Two-dimensional H₂⁺ at a bond length of 0.6: a lower bound from the local energy, built term by term

An electron moves in the xz plane around two fixed nuclei on the z axis: A, of charge 1, at z = −0.3, and B, of charge 1, at z = 0.3. Its distances are a from A and b from B. E is the ground-state energy. In atomic units, without the constant Coulomb energy between A and B,
  H = −∇²/2 + V, with V = −1/a − 1/b.
A large variational calculation gives E ≈ −4.46860 (computed), and the continuum starts at 0. The task is to prove a lower bound without a basis set.

Use the elliptic coordinates λ = 5(a + b)/3 and μ = 5(a − b)/3, and let p = λ² − μ², so that λ ≥ 1, −1 ≤ μ ≤ 1 and V = −20λ/(3p). The lowest state is unique and has no nodes, so it is a function of λ and μ that is even in μ. With Δ = ∇²,
  |∇λ|² = 100(λ² − 1)/(9p), |∇μ|² = 100(1 − μ²)/(9p), ∇λ·∇μ = 0, Δλ = 100λ/(9p), Δμ = −100μ/(9p).

The local energy of φ = exp(−S) is
  W = Hφ/φ = V + ΔS/2 − |∇S|²/2.
For any state ψ of this form, integration by parts gives ⟨ψ|H − W|ψ⟩ = ∫|∇ψ − ψ∇φ/φ|²/2 ≥ 0, so E ≥ inf W (Barta's inequality). Here S must be finite inside the region. It may have cusps, but no kink across a line, which would add a delta function to W. W is concave in the coefficients of S, so optimizing them is a convex problem with one constraint for each configuration, and only a few constraints are active. Adding a multiple of f to S changes W at the rate Δf/2 − ∇S·∇f. It can raise the best bound by at most its coefficient times the sum of these rates, weighted by the active constraints' Lagrange multipliers. Limits are for ε → 0⁺. Where W diverges, the constraint is that its leading coefficient is not negative, and the rates are those of that coefficient. The rates use the printed coefficients. Multipliers and optimized values are only computed. The multipliers add up to 1, apart from those where W diverges, and negligible ones are left out. “Proved” means that W ≥ the bound, with its denominators cleared, was verified rigorously for all configurations by Bernstein subdivision. Proved bounds are rounded down, and the gaps and their percentages come from the bounds and E as printed.

Start with S = αλ, for which
  W = −50α²(λ² − 1)/(9p) + 10(5α − 6)λ/(9p).
With α = 1.2, E ≥ −8 is proved, which leaves a gap of 3.5 to the computed E.
At the optimum, the active constraints are:
  (1) λ = 3, μ = 1 (on the axis, 0.60 from B): W = −50α²/9 + 25α/12 − 5/2, multiplier 1
  (2) λ = 1 + ε, μ = 1 (at B): εW → 25α/9 − 10/3, multiplier 4.1

Each new term comes from a scan of simple ones, with constants sized from the variational wave function. Every candidate in turn is added, with all the coefficients roughly optimized, and one is picked by how much of the gap it closes, with a penalty for a long Δf. The other candidates shown are sampled afterwards, favouring those that gain, but leaving out any that beat it or nearly tie. Pairs of the candidates shown are tried too, though some may be skipped. A pair is kept only if it looks clearly better than those tried that include the term picked and have no tiny coefficient. The search also tries dropping a term that it added earlier, or changing any constant in it. These tries are reported only when they are adopted.

Round 1. About 25 candidates are tried for a term βf, including these:
  f = ln(λ), Δf = 100/(9λ²p).
  f = ln(λ² + μ²), Δf = 400/(9(λ² + μ²)²).
  f = ln(3 − μ²), Δf = (200(2μ² − 1)/(3 − μ²) + 400(μ⁴ − μ²)/(3 − μ²)²)/(9p).
  f = λμ², Δf = 100λ(2 − 3μ²)/(9p).
  f = μ²/(5 + λ), Δf = (200(1 − 2μ²)/(5 + λ) − 100λμ²/(5 + λ)² + 200μ²(λ² − 1)/(5 + λ)³)/(9p).
One more from the sample is left out, because its weighted sum of rates is unreliable.
With all the coefficients optimized again:
  f | rates at (1), (2) | weighted sum | best β | bound
  ln(λ) | −4.4, 2.8 | 7.1 | no gain (meaning under about 1% of what is left to gain)
  ln(λ² + μ²) | −7.8, 0 | −7.8 | no gain
  ln(3 − μ²) | 0.69, 2.8 | 12 | 0.45 | −5.0
  λμ² | −15, −2.8 | −26 | −0.26 | −5.9
  μ²/(5 + λ) | 0.024, −1.0 | −4.1 | −1.3 | −4.7
Keep μ²/(5 + λ), so that S = αλ + βμ²/(5 + λ).
With β = −1.3 and α = 0.82, E ≥ −4.68 is proved, which leaves a gap of 0.21.
At the optimum, the active constraint is:
  (1) λ = 1.34, μ = 0.78 (0.17 from B): multiplier 1

Round 2. About 25 candidates are tried for a term γf, including these:
  f = ln(1.3 + μ) + ln(1.3 − μ), Δf = (−100μ/(1.3 + μ) − 100(1 − μ²)/(1.3 + μ)² + 100μ/(1.3 − μ) − 100(1 − μ²)/(1.3 − μ)²)/(9p).
  f = λμ².
  f = ln(0.5 + λ + μ) + ln(0.5 + λ − μ), Δf = (100(λ − μ)/(0.5 + λ + μ) + 100(μ² − λ²)/(0.5 + λ + μ)² + 100(λ + μ)/(0.5 + λ − μ) + 100(μ² − λ²)/(0.5 + λ − μ)²)/(9p).
  f = ln(1 + λ² − μ²), Δf = (400(λ² − μ² − λ⁴ + μ⁴)/(1 + λ² − μ²)² − 400(1 − λ² − μ²)/(1 + λ² − μ²))/(9p).
  f = μ⁶, Δf = 200(5μ⁴ − 6μ⁶)/(3p).
  f = ln(3 + λ² − μ²), Δf = (400(λ² − μ² − λ⁴ + μ⁴)/(3 + λ² − μ²)² − 400(1 − λ² − μ²)/(3 + λ² − μ²))/(9p).
With all the coefficients optimized again:
  f | rate at (1) | best γ | bound
  ln(1.3 + μ) + ln(1.3 − μ) | −3.6 | −0.0051 | −4.666
  λμ² | −0.26 | −0.058 | −4.670
  ln(0.5 + λ + μ) + ln(0.5 + λ − μ) | −4.3 | −0.032 | −4.588
  ln(1 + λ² − μ²) | −3.0 | −0.042 | −4.566
  μ⁶ | 16 | 0.0015 | −4.663
  ln(3 + λ² − μ²) | 0.058 | no gain
Keep ln(1 + λ² − μ²), so that S = αλ + βμ²/(5 + λ) + γ ln(1 + λ² − μ²).
With γ = −0.04, β = −1.38 and α = 0.863, E ≥ −4.569 is proved, which leaves a gap of 0.10.
At the optimum, the active constraints are:
  (1) λ = 1.3, μ = 0.66 (0.19 from B): multiplier 0.79
  (2) λ = 2.4, μ = 1 (on the axis, 0.42 from B): multiplier 0.21
  (3) λ = 1 + ε, μ = 1 (at B): εW → 25α/9 − 325β/324 + 100γ/9 − 10/3, multiplier 0.33
Constraint (2) lies on μ = 1, where
  W = −100γ/(9λ²) − 100β/(9(5 + λ)(λ² − 1)) − 50βλ/(9(5 + λ)²(λ² − 1)) + 100β/(9(5 + λ)³) + 100γ/(9λ²(λ² − 1)) + 100γ/(9(λ² − 1)) + 10(5α − 6)λ/(9(λ² − 1)) − 50(2γ/λ + α − β/(5 + λ)²)²/9.

Round 3. About 25 candidates are tried for a term δf, including these:
  f = 1/(2 + μ) + 1/(2 − μ), Δf = (100μ/(2 + μ)² + 200(1 − μ²)/(2 + μ)³ − 100μ/(2 − μ)² + 200(1 − μ²)/(2 − μ)³)/(9p).
  f = μ⁶.
  f = ln(λ).
  f = ln(0.5 + λ), Δf = (100λ/(0.5 + λ) − 100(λ² − 1)/(0.5 + λ)²)/(9p).
  f = μ²/(0.5 + λ), Δf = (200(1 − 2μ²)/(0.5 + λ) − 100λμ²/(0.5 + λ)² + 200μ²(λ² − 1)/(0.5 + λ)³)/(9p).
  f = μ⁴/λ², Δf = 200(2μ²/λ² − μ⁴/λ⁴ − 2μ⁴/λ²)/(3p).
  f = ln(λ² + μ²).
With all the coefficients optimized again:
  f | rates at (1), (2), (3) | weighted sum | best δ | bound
  1/(2 + μ) + 1/(2 − μ) | 1.7, −1.0, −2.5 | 0.31 | 0.026 | −4.561
  μ⁶ | 13, −7.0, −17 | 3.2 | 0.0013 | −4.563
  ln(λ) | −1.3, −3.8, 2.8 | −0.90 | −0.016 | −4.557
  ln(0.5 + λ) | −0.57, −3.0, 1.9 | −0.45 | −0.029 | −4.558
  μ²/(0.5 + λ) | 1.97, 0.447, −4.94 | 0.020 | no gain
  μ⁴/λ² | 7.75, 1.16, −16.7 | 0.86 | 0.0041 | −4.564
  ln(λ² + μ²) | −0.48, −6.3, 0 | −1.7 | −0.010 | −4.553
Keep ln(λ² + μ²), so that S = αλ + βμ²/(5 + λ) + γ ln(1 + λ² − μ²) + δ ln(λ² + μ²).
With δ = −0.01, γ = −0.037, β = −1.336 and α = 0.866, E ≥ −4.556 is proved, which leaves a gap of 0.087.
At the optimum, the active constraints are:
  (1) λ = 1.2, μ = 0.66 (0.16 from B): multiplier 0.53
  (2) λ = 2.25, μ = 1 (on the axis, 0.38 from B): multiplier 0.41
  (3) λ = 1, μ = 0 (between A and B, in the midplane): W = 50α/9 + 50β/27 + 200δ/9 − 20/3, multiplier 0.06
  (4) λ = 1 + ε, μ = 1 (at B): εW → 25α/9 − 325β/324 + 100γ/9 − 10/3, multiplier 0.32

Round 4. Try other constants in the term μ²/(5 + λ), written as μ²/(k + λ):
  k = 1: −4.669
  k = 2: −4.610
  k = 10: −4.535
  k = 30: −4.527
Keep k = 30, so that S = αλ + βμ²/(30 + λ) + γ ln(1 + λ² − μ²) + δ ln(λ² + μ²).
With δ = −0.025, γ = −0.024, β = −6.24 and α = 0.888, E ≥ −4.529 is proved, which leaves a gap of 0.060.
At the optimum, the active constraints are:
  (1) λ = 1.43, μ = 0.75 (0.20 from B): multiplier 0.76
  (2) λ = 1, μ = 0 (between A and B, in the midplane): W = 50α/9 + 100β/279 + 200δ/9 − 20/3, multiplier 0.14
  (3) λ = 3.6, μ = 1 (on the axis, 0.78 from B): multiplier 0.1
  (4) λ = 1 + ε, μ = 1 (at B): εW → 25α/9 − 175β/961 + 100γ/9 − 10/3, multiplier 0.34

Round 5. About 19 candidates are tried for a term ηf, including these:
  f = ln(λ).
  f = ln(0.5 + λ + μ) + ln(0.5 + λ − μ).
  f = ln(10 + λ² − μ²), Δf = (400(λ² − μ² − λ⁴ + μ⁴)/(10 + λ² − μ²)² − 400(1 − λ² − μ²)/(10 + λ² − μ²))/(9p).
  f = μ²/(0.5 + λ).
  f = ln(0.5 + λ).
With all the coefficients optimized again:
  f | rates at (1), (2), (3), (4) | weighted sum | best η | bound
  ln(λ) | −2.7, 5.6, −2.6, 2.8 | −0.58 | −0.018 | −4.518
  ln(0.5 + λ + μ) + ln(0.5 + λ − μ) | −5.3, 2.5, −4.9, 11 | −0.43 | −0.022 | −4.519
  ln(10 + λ² − μ²) | 0.068, 0, −2.7, 1.1 | 0.16 | 0.044 | −4.523
  μ²/(0.5 + λ) | 1.07, 7.41, 0.408, −4.94 | 0.21 | 0.069 | −4.515
  ln(0.5 + λ) | −1.7, 3.7, −2.3, 1.9 | −0.36 | −0.026 | −4.522
Keep μ²/(0.5 + λ), so that S = αλ + βμ²/(30 + λ) + γ ln(1 + λ² − μ²) + δ ln(λ² + μ²) + ημ²/(0.5 + λ).
With η = 0.07, δ = −0.033, γ = −0.006, β = −7.1 and α = 0.884, E ≥ −4.516 is proved, which leaves a gap of 0.047.

In all, S = 0.884λ − 7.1μ²/(30 + λ) − 0.006 ln(1 + λ² − μ²) − 0.033 ln(λ² + μ²) + 0.07μ²/(0.5 + λ)
gives E ≥ −4.516. The gap is 1.3% of the first one, and 1.1% of the binding energy. Optimized, all the terms give −4.515, and leaving out one that was added earlier would give:
  without μ²/(30 + λ): −4.73
  without ln(1 + λ² − μ²): −4.519
  without ln(λ² + μ²): −4.567